Four strictly correlated electrons in an exponential dot with a power-law core

In the continuous plane, four electrons have a density ρ that is the sum of a part ∝ (1 + r²/4)⁻⁵, holding 1, and a part ∝ exp(−0.4r), holding 3. Pairs at distance d repel with w = 1/d − 1/√(d² + 4). V is the least mean repulsion of any plan, a joint distribution of the 4 positions with density ρ.

Bounds on V are rounded outwards (lower ones down, upper ones up), and percentages come from the printed numbers unless stated otherwise.

A first bound uses only ∫r²ρ = 1·(4/3) + 3·37.5 = 683/6. As Σ_{i<j} d² = 4Σ|r_i|² − |Σr_i|², the mean d² of the 6 pairs is at most (2/3)·(683/6) ≈ 75.9, and since w is falling and convex in d², V is at least 6 times w at that d²: V ≥ 0.017.

Upper bounds. The mean number N(r) within r is 1, 2, … at r = 1.25, 2.99, 5.72. Cut ρ into 1600 thin annuli of equal weight, deal them into 400 equally likely configurations, optimize each one's angles and rotate it at random. Placing electrons at N(r) = t, 1 + t, 2 + t, … for 0 < t < 1 gives V ≤ 0.150418, the zigzag t, 2 − t, 2 + t, 4 − t gives 0.118914, and annealing the deal gives 0.118617 (4 s).

Lower bounds. Suppose w ≥ g = u(r) + u(r′) + Σ_{l≤L} K_l(r, r′) cos lθ at all radii and mutual angles θ, where each kernel K_l is positive semidefinite. Summed over all pairs and self-pairs, its term is a sum of squared multipole moments, which average at least those of ρ (zero for l > 0). So V ≥ 3∫ρu + ½∬ρρK₀ − ½Σ∫ρK_l(r, r). A semidefinite program finds g in 18 radial splines, and interval arithmetic checks it everywhere, lowering it slightly where needed. Gaps to the best plan are relative to its repulsion:
L | unknowns | V ≥ | gap | time | g at r = r′ = 3
0 | 171 | 0.099791 | 16% | 5 s | 0.0086
1 | 342 | 0.118455 | 0.14% | 8 s | 0.0197 + 0.0139 cos θ
2 | 513 | 0.118459 | 0.13% | 8 s | 0.0197 + 0.0140 cos θ
3 | 684 | 0.118461 | 0.13% | 9 s | 0.0197 + 0.0140 cos θ
Terms of g under 0.00005 in size are left out.

So 0.118461 ≤ V ≤ 0.118617. What follows is uncertified. In the best plan, multipole fluctuations account for 31% of the unrounded gap (l = 0) and 18% (l = 1). The rest is any other l, w − g on the plan's pairs, and discretization.

The bound's derivative approximates the Kantorovich potential v = δV/δρ; a trap −v would balance the repulsion. The last three columns are averages over the best plan, for an electron at r and for the count within r:
r | N(r) | ρ | v − v(11) | outward force | distance to nearest neighbour | count's variance
0.42 | 0.20 | 0.32 | 0.256 | 0.052 | 3.0 | 0.16
0.83 | 0.60 | 0.20 | 0.231 | 0.073 | 2.6 | 0.24
1.2 | 0.96 | 0.12 | 0.200 | 0.085 | 2.5 | 0.04
1.8 | 1.40 | 0.054 | 0.149 | 0.077 | 2.6 | 0.24
2.6 | 1.82 | 0.029 | 0.0955 | 0.057 | 2.9 | 0.16
3.5 | 2.22 | 0.019 | 0.0566 | 0.033 | 3.6 | 0.18
4.5 | 2.61 | 0.013 | 0.0321 | 0.018 | 4.4 | 0.33
5.7 | 2.99 | 0.0078 | 0.0168 | 0.0088 | 5.7 | 0.39
7.5 | 3.40 | 0.0038 | 0.00647 | 0.0035 | 7.4 | 0.24
11 | 3.80 | 0.00094 | 0 | 0.00090 | 11 | 0.16

How closely the rounded series for g follow w at r = r′ = 3:
θ | w | L = 1 | L = 2 | L = 3
15° | 0.8113 | 0.0331 | 0.0332 | 0.0332
30° | 0.2490 | 0.0317 | 0.0318 | 0.0318
45° | 0.1071 | 0.0295 | 0.0296 | 0.0296
60° | 0.0560 | 0.0267 | 0.0267 | 0.0267
75° | 0.0336 | 0.0233 | 0.0233 | 0.0233
90° | 0.0225 | 0.0197 | 0.0197 | 0.0197
105° | 0.0164 | 0.0161 | 0.0161 | 0.0161
120° | 0.0128 | 0.0128 | 0.0127 | 0.0127
150° | 0.0094 | 0.0077 | 0.0076 | 0.0076
180° | 0.0086 | 0.0058 | 0.0057 | 0.0057

Each program's dual is a relaxed pair distribution. In any plan 4 + 2⟨Σ_{i<j} cos lθ⟩ is a mean square, but these distributions need to keep it nonnegative only for l ≤ L:
l | L = 1 | L = 2 | L = 3 | plan
1 | 0.5 | 0.5 | 0.5 | 0.4
2 | 0.6 | 0.6 | 0.7 | 0.5
3 | 5 | 5 | 6 | 5
4 | 5 | 5 | 5 | 6
5 | 3 | 3.0 | 3 | 1.5
6 | 6 | 6 | 5 | 5

Some of the plan's configurations, as radii and angles from the outermost, with their repulsion before rounding:
4.7 at 0°, 4.2 at 126°, 2.6 at 243°, 0.29 at 56°: repulsion 0.122
13 at 0°, 3.2 at 131°, 2.4 at 243°, 0.54 at 26°: repulsion 0.124
9.8 at 0°, 4.0 at 143°, 2.0 at 251°, 0.73 at 54°: repulsion 0.118
6.4 at 0°, 5.9 at 157°, 1.6 at 259°, 0.93 at 77°: repulsion 0.113
7.2 at 0°, 6.0 at 172°, 1.4 at 267°, 1.1 at 84°: repulsion 0.114